Testing a trial state with one node for a quadratic-plus-sextic potential on the line

(a) A particle on the line has H = −d²/dx² + V with V = x⁶ + 9x² (ħ²/2m = 1). E₀ < E₁ < … are its levels among even states. By symmetry all formulas are written for x > 0. The state ψ = (x² − 1/6)φ with φ = e^(−3x²/2) has as many nodes as the eigenfunction of E₁, and mean energy C. Prove or refute the claim E₁ ≤ C.
(b) As in (a), with V = 9x⁶ + 9x², ψ = (x² − 1/8)φ and φ = e^(−2x²).

Bounds are rounded outwards (lower ones down, upper ones up), and C is rounded towards E₁. Gaps and percentages come from the rounded numbers as printed.

(a) The variational principle covers the trial state only if it is orthogonal to the exact lowest state. Here ψ′/φ = 5x/2 − 3x³. Averaging over the normalized φ², ⟨xⁿ⁺²⟩/⟨xⁿ⟩ = (n + 1)/6, so ⟨x²⟩ = 1/6, ⟨x⁴⟩ = 1/12, ⟨x⁶⟩ = 5/72, ⟨x⁸⟩ = 35/432 and ⟨x¹⁰⟩ = 35/288. Then
  norm = ⟨x⁴ − x²/3 + 1/36⟩ = 1/12 − 1/18 + 1/36 = 1/18
  kinetic = ⟨9x⁶ − 15x⁴ + 25x²/4⟩ = 5/8 − 5/4 + 25/24 = 5/12
  potential = ⟨x¹⁰ − x⁸/3 + 325x⁶/36 − 3x⁴ + x²/4⟩ = 35/288 − 35/1296 + 1625/2592 − 1/4 + 1/24 = 665/1296
so C = (5/12 + 665/1296)/(1/18) = 1205/72 > 16.73.

The harmonic potential V₀ = 100x²/9 has levels eₙ = (10/3)(4n + 1). Since
  V − V₀ + 5/4 = x⁶ − 19x²/9 + 5/4 = x²(x² − 1)² + 2(x² − 7/9)² + 13/324 ≥ 0
min–max gives E₁ ≥ 50/3 − 5/4 = 185/12.

A second Ritz value is always an upper bound. Take φ = e^(−7x²/4) and the orthogonal χ = (x² − 1/7)φ. Matrix elements are taken as (g, Hh) = ∫(g′h′ + Vgh). Averaging over the normalized φ², ⟨xⁿ⁺²⟩/⟨xⁿ⟩ = (n + 1)/7, so ⟨x²⟩ = 1/7, ⟨x⁴⟩ = 3/49, ⟨x⁶⟩ = 15/343, ⟨x⁸⟩ = 15/343 and ⟨x¹⁰⟩ = 135/2401. Then
  (φ, Hφ) = ⟨x⁶ + 85x²/4⟩ = 15/343 + 85/28 = 4225/1372
  (φ, Hχ) = ⟨x⁸ − x⁶/7 + 85x⁴/4 − 281x²/28⟩ = 15/343 − 15/2401 + 255/196 − 281/196 = −457/4802
  (χ, Hχ) = ⟨x¹⁰ − 2x⁸/7 + 4169x⁶/196 − 281x⁴/14 + 1261x²/196⟩ = 135/2401 − 30/2401 + 62535/67228 − 843/686 + 1261/1372 = 22325/33614
  ‖χ‖² = ⟨x⁴ − 2x²/7 + 1/49⟩ = 3/49 − 2/49 + 1/49 = 2/49
The Ritz values solve (E − 4225/1372)(E − 22325/1372) = 208849/941192, so E₀ ≤ 13275/1372 − √((4525/686)² + 208849/941192) < 3.07 and E₁ ≤ 13275/1372 + √((4525/686)² + 208849/941192) < 16.29. That is less than C, so the claim is true here.

So 15.41 ≤ E₁ ≤ 16.29, a gap of 6.7% of the spacing E₁ − E₀ (13.2). Numerically (uncertified) E₁ ≈ 16.229. On the same scale the lower bound misses it by 6.2%, and the upper by 0.46%.

(b) Here ψ′/φ = 5x/2 − 4x³. Averaging over the normalized φ², ⟨xⁿ⁺²⟩/⟨xⁿ⟩ = (n + 1)/8, so ⟨x²⟩ = 1/8, ⟨x⁴⟩ = 3/64, ⟨x⁶⟩ = 15/512, ⟨x⁸⟩ = 105/4096 and ⟨x¹⁰⟩ = 945/32768. Then
  norm = ⟨x⁴ − x²/4 + 1/64⟩ = 3/64 − 1/32 + 1/64 = 1/32
  kinetic = ⟨16x⁶ − 20x⁴ + 25x²/4⟩ = 15/32 − 15/16 + 25/32 = 5/16
  potential = ⟨9x¹⁰ − 9x⁸/4 + 585x⁶/64 − 9x⁴/4 + 9x²/64⟩ = 8505/32768 − 945/16384 + 8775/32768 − 27/256 + 9/512 = 6255/16384
so C = (5/16 + 6255/16384)/(1/32) = 11375/512 > 22.21.

Let ξ = P exp(−∫W dx) have one node in x > 0. States that vanish at ξ's node form a subspace of codimension one, on which Barta's argument works on each side, so E₁ ≥ inf U with U = Hξ/ξ = V + W′ − W² + (2WP′ − P″)/P. W is chosen to cancel the pole, and primes mean d/dx. Take P = x² − 1/8 and W = 3x³/2 + 61x/16. Then
  2WP′ − P″ = 6x⁴ + 61x²/4 − 2 = (6x² + 16)(x² − 1/8)
  V + W′ − W² = 27x⁶/4 − 183x⁴/16 − 265x²/256 + 61/16
  U = 27x⁶/4 − 183x⁴/16 + 1271x²/256 + 317/16
  U − 317/16 = 27x⁶/4 − 183x⁴/16 + 1271x²/256 = (27/4)x²(x² − 61/72)² + 23x²/192 ≥ 0
so E₁ ≥ 317/16 > 19.81.

Take φ = e^(−5x²/2) and the orthogonal χ = (x² − 1/10)φ. Averaging over the normalized φ², ⟨xⁿ⁺²⟩/⟨xⁿ⟩ = (n + 1)/10, so ⟨x²⟩ = 1/10, ⟨x⁴⟩ = 3/100, ⟨x⁶⟩ = 3/200, ⟨x⁸⟩ = 21/2000 and ⟨x¹⁰⟩ = 189/20000. Then
  (φ, Hφ) = ⟨9x⁶ + 34x²⟩ = 27/200 + 17/5 = 707/200
  (φ, Hχ) = ⟨9x⁸ − 9x⁶/10 + 34x⁴ − 67x²/5⟩ = 189/2000 − 27/2000 + 51/50 − 67/50 = −239/1000
  (χ, Hχ) = ⟨9x¹⁰ − 9x⁸/5 + 3409x⁶/100 − 134x⁴/5 + 317x²/50⟩ = 1701/20000 − 189/10000 + 10227/20000 − 201/250 + 317/500 = 163/400
  ‖χ‖² = ⟨x⁴ − x²/5 + 1/100⟩ = 3/100 − 1/50 + 1/100 = 1/50
The Ritz values solve (E − 707/200)(E − 163/8) = 57121/20000, so E₀ ≤ 2391/200 − √((421/50)² + 57121/20000) < 3.37 and E₁ ≤ 2391/200 + √((421/50)² + 57121/20000) < 20.55. That is less than C, so the claim is true here.

So 19.81 ≤ E₁ ≤ 20.55, a gap of 4.4% of the spacing E₁ − E₀ (16.9). Numerically (uncertified) E₁ ≈ 20.232. On the same scale the lower bound misses it by 2.5%, and the upper by 1.9%.